Three electrons in a row of four wells, in one dimension

Three electrons (ħ = m = 1) move in the continuum on the whole line, in the potential v(x) = −5 exp(−(x + 3)²/0.5625) − 6 exp(−(x + 1)²/0.5625) − 5.5 exp(−(x − 1)²/0.5625) − 5.5 exp(−(x − 3)²/0.5625). They have the softened Coulomb repulsion w(r) = 0.5/√(r² + 1). E is the lowest doublet, and E′ the lowest quartet.

Bounds, including those on v, orbital energies and Onsager's cost, are rounded outwards (lower ones down, upper ones up). Gaps and the percentage recovered come from the printed numbers.

Cutting the line at ±7 with Neumann conditions can only lower E, and v ≥ −0.001 outside. With one, two or three electrons out there, their repulsion dropped and the rest bounded as below, the energy is at least −7.972 − 0.001 = −7.973, −4.176 − 2 × 0.001 = −4.178 or −3 × 0.001 = −0.003. So a lower bound for |x| < 7 holds on the whole line, up to −7.973.

Inside the cuts, orbitals 1 to 4 have energies of at least −4.176, −3.824, −3.548, −3.265. Dropping w gives E ≥ −2 × 4.176 − 3.824 = −12.176.

Onsager: w is positive definite, so the three electrons with countercharges 0.2, 1.5, 0.6 and 0.7 at −3, −1, 1 and 3 have energy ≥ 0, self-terms included. In place of their repulsion, v gains 0.2w(|x + 3|) + 1.5w(|x + 1|) + 0.6w(|x − 1|) + 0.7w(|x − 3|), at a cost of ½(3 + 0.2² + 1.5² + 0.6² + 0.7²)w(0) + 1.62w(2) + 1.17w(4) + 0.14w(6) ≤ 2.051. The new levels inside the cuts give E ≥ −2 × 3.243 − 3.087 − 2.051 = −11.624, recovering 74% of w's effect (about 0.745).

A preliminary trial state gives E ≤ −11.43. Bazley's inequality w ≥ P[P(w + c)⁻¹P]⁻¹P − c holds for any projection P and shift c > 0. If P keeps the orbital products with energy under the cutoff −11.43 + 3c, all others stay at or above −11.43, and a finite matrix gives the bound. Projected singly, the pairs in the orbitals (1,1,2), even or odd under exchange, would trade means for harmonic means:
pair | number | ⟨w⟩ | 1/⟨1/(w + 0.2)⟩ − 0.2
(1,1) even | 1 | 0.404 | 0.383
(1,2) odd | 1.5 | 0.206 − 0.024 ≈ 0.182 | 0.171
(1,2) even | 0.5 | 0.206 + 0.024 ≈ 0.230 | 0.201
First order is about −12.176 + 0.404 + 1.5 × 0.182 + 0.5 × 0.230 ≈ −11.384. The cutoff −10.83 keeps 14 doublets and gives −11.437. The best trial state's main configurations in the first eight orbitals have these uncertified weights.
orbitals | energy | in that matrix's lowest state | in the best trial state
(1,1,2) | −2 × 4.176 − 3.824 = −12.176 | 0.8813 | 0.8763
(1,1,3) | −2 × 4.176 − 3.548 = −11.900 | 0.1104 | 0.1147
(1,2,4) | −4.176 − 3.824 − 3.265 = −11.265 | 0.0053 | 0.0054
(1,1,4) | −2 × 4.176 − 3.265 = −11.617 | 0.0009 | 0.0009
(1,2,2) | −4.176 − 2 × 3.824 = −11.824 | 0.0008 | 0.0009
(2,2,3) | −2 × 3.824 − 3.548 = −11.196 | 0.0005 | 0.0005
(1,3,4) | −4.176 − 3.548 − 3.265 = −10.989 | 0.0003 | 0.0003
all others | – | 0.0005 | 0.0010

Rayleigh–Ritz with walls at ±7 gives upper bounds, and gaps are relative to w's effect, 0.745.
c | cutoff | Neumann states | lower | upper | gap | time
0.2 | −10.83 | 14 | −11.4367 | −11.4298 | 0.93% | 50 ms
1 | −8.43 | 40 | −11.4320 | −11.4304 | 0.21% | 60 ms
2 | −5.43 | 185 | −11.43102 | −11.43074 | 0.038% | 90 ms
3 | −2.43 | 478 | −11.430854 | −11.430790 | 0.0086% | 0.20 s
5 | 3.57 | 1536 | −11.4308151 | −11.4308055 | 0.0013% | 2.0 s
So −11.4308151 ≤ E ≤ −11.4308055. The trial state has ⟨Σw⟩ ≈ 0.703 and largest natural occupations 1.998, 1.000, 0.002, under 0.001, with 0.10, 1.71, 0.40 and 0.79 electrons nearest to x = −3, −1, 1 and 3.

The same method encloses the other state.
state | bound without w (inside the cuts) | main orbitals and weight | lower | upper | minus E
lowest quartet | −11.548 | (1,2,3), 99% | −10.9624095 | −10.9623994 | [0.4683960, 0.4684157]

Other repulsions give:
w | E | E′ − E
0.05/√(r² + 1) | [−12.09556, −12.09555] | [0.60827, 0.60829]
0.125/√(r² + 1) | [−11.97961, −11.97959] | [0.58036, 0.58040]
0.25/√(r² + 1) | [−11.79138, −11.79135] | [0.53842, 0.53846]
0.75/√(r² + 1) | [−11.08617, −11.08606] | [0.41032, 0.41046]